Lowest level of a hexomino with repulsive and attractive walls

· · A ·
B C D E
· F · ·

In the union of these 6 unit squares, a particle has the energy ∫|∇ψ|² + ∮αψ², so that ∂ψ/∂n + αψ = 0 on the boundary. Here α = −2 along the bottom of DE; and α = 3 on every other wall. Bound the lowest eigenvalue λ, in the continuum, and decide its sign. Which shared edges matter most to the lower bound?

Bounds are rounded outwards (lower ones down, upper ones up). Gaps and losses come from the printed numbers.

A constant ψ gives λ ≤ (3×12 − 2×2)/6 = 16/3. Along a straight run of squares, the energy per unit probability is at least the lowest level of an interval with the same length and end coefficients.

direction | runs | length | α at the ends | level ≥
along x | A, F | 1 | 3, 3 | 3.906
along x | BCDE | 4 | 3, 3 | 0.455
along y | AD | 2 | −2, 3 | −3.999
along y | B | 1 | 3, 3 | 3.906
along y | CF | 2 | 3, 3 | 1.421
along y | E | 1 | −2, 3 | −3.939

No square's two runs are cheaper than D's, so slicing gives λ ≥ −3.544.

From above, try a piecewise bilinear ψ with these corner values:

 ·  ·  0  0  ·
 0  0  1  1  1
 0  0  3 16  6
 ·  0  0  ·  ·

Summed over A to F, ∫|∇ψ|² = (6 + 0 + 34 + 856 + 850 + 36)/6 = 297 and ∫ψ² = (12 + 0 + 52 + 1378 + 1696 + 36)/36 = 529/6. The integral of ψ² is 701/3 where α = −2 and 58/3 where α = 3. So λ ≤ −674/529 ≤ −1.274.

Hersch's method gives each shared edge its own number p, and adds p∫ψ² over that edge to the energy on one side and −p∫ψ² on the other, which changes nothing in total. Each square then separates into intervals with these Robin coefficients at their ends (α at walls), and λ is at least the lowest square's level. The table gives each interval's two coefficients and its ground state, with rounded constants and coordinates measured within the square, and adds up the exact levels, each rounded down.

square | x ends: ground state | y ends: ground state | level ≥
A | (3, 3): sin(1.98x + 0.58) | (−2.55, 3): sinh(2.55(1−y) + 1.3) | 3.906 − 6.490 = −2.584
B | (3, −2.55): sinh(2.55x + 1.3) | (3, 3): sin(1.98y + 0.58) | −6.490 + 3.906 = −2.584
C | (2.55, −2.51): sinh(2.51x + 2.4) | (2.55, 3): sin(1.92(1−y) + 0.57) | −6.299 + 3.704 = −2.595
D | (2.51, 0.05): sin(1.18x + 0.44) | (−2, 2.55): sinh(1.99(1−y) + 1.0) | 1.381 − 3.964 = −2.583
E | (−0.05, 3): sin(1.16(1−x) + 0.37) | (−2, 3): sinh(1.98(1−y) + 0.80) | 1.343 − 3.939 = −2.596
F | (3, 3): sin(1.98x + 0.58) | (3, −2.55): sinh(2.55y + 1.3) | 3.906 − 6.490 = −2.584

Hence λ ≥ −2.596, set by E. Subdividing tightens this. Each row below uses the optimal p on its grid for the lower bound, and Rayleigh–Ritz with piecewise biquadratic functions for the upper one. The best trial state's kinetic energy is 5.04. Graded parts grow as 1:3:5:… from both ends.

parts per side | numbers p | functions | lower | upper | gap/kinetic energy | time
1 | 5 | 39 | −2.589 | −2.337 | 5.0% | 7 ms
2 equal | 34 | 125 | −2.543 | −2.436 | 2.1% | 20 ms
4 graded | 164 | 441 | −2.492 | −2.463 | 0.58% | 30 ms
8 graded | 712 | 1649 | −2.4757 | −2.4684 | 0.14% | 80 ms
16 graded | 2960 | 6369 | −2.4711 | −2.4691 | 0.040% | 0.3 s

The attraction pulls λ below zero, which the bilinear trial state is the first to prove.

The undivided squares give −2.589 with optimal p. Here one edge at a time is held at p = 0, a plain Neumann cut, and the others are re-optimized.

edge | size of its best p | λ ≥ | loss
C–D | 2.51 | −3.495 | 0.906
A–D | 2.55 | −2.745 | 0.156
C–F | 2.55 | −2.664 | 0.075
D–E | 0.05 | −2.653 | 0.064
B–C | 2.55 | −2.594 | 0.005

The largest p, 2.55 at B–C (tied with two others), isn't the most needed: its two squares hold 1.6% of the best trial state, and those of C–D hold 49%.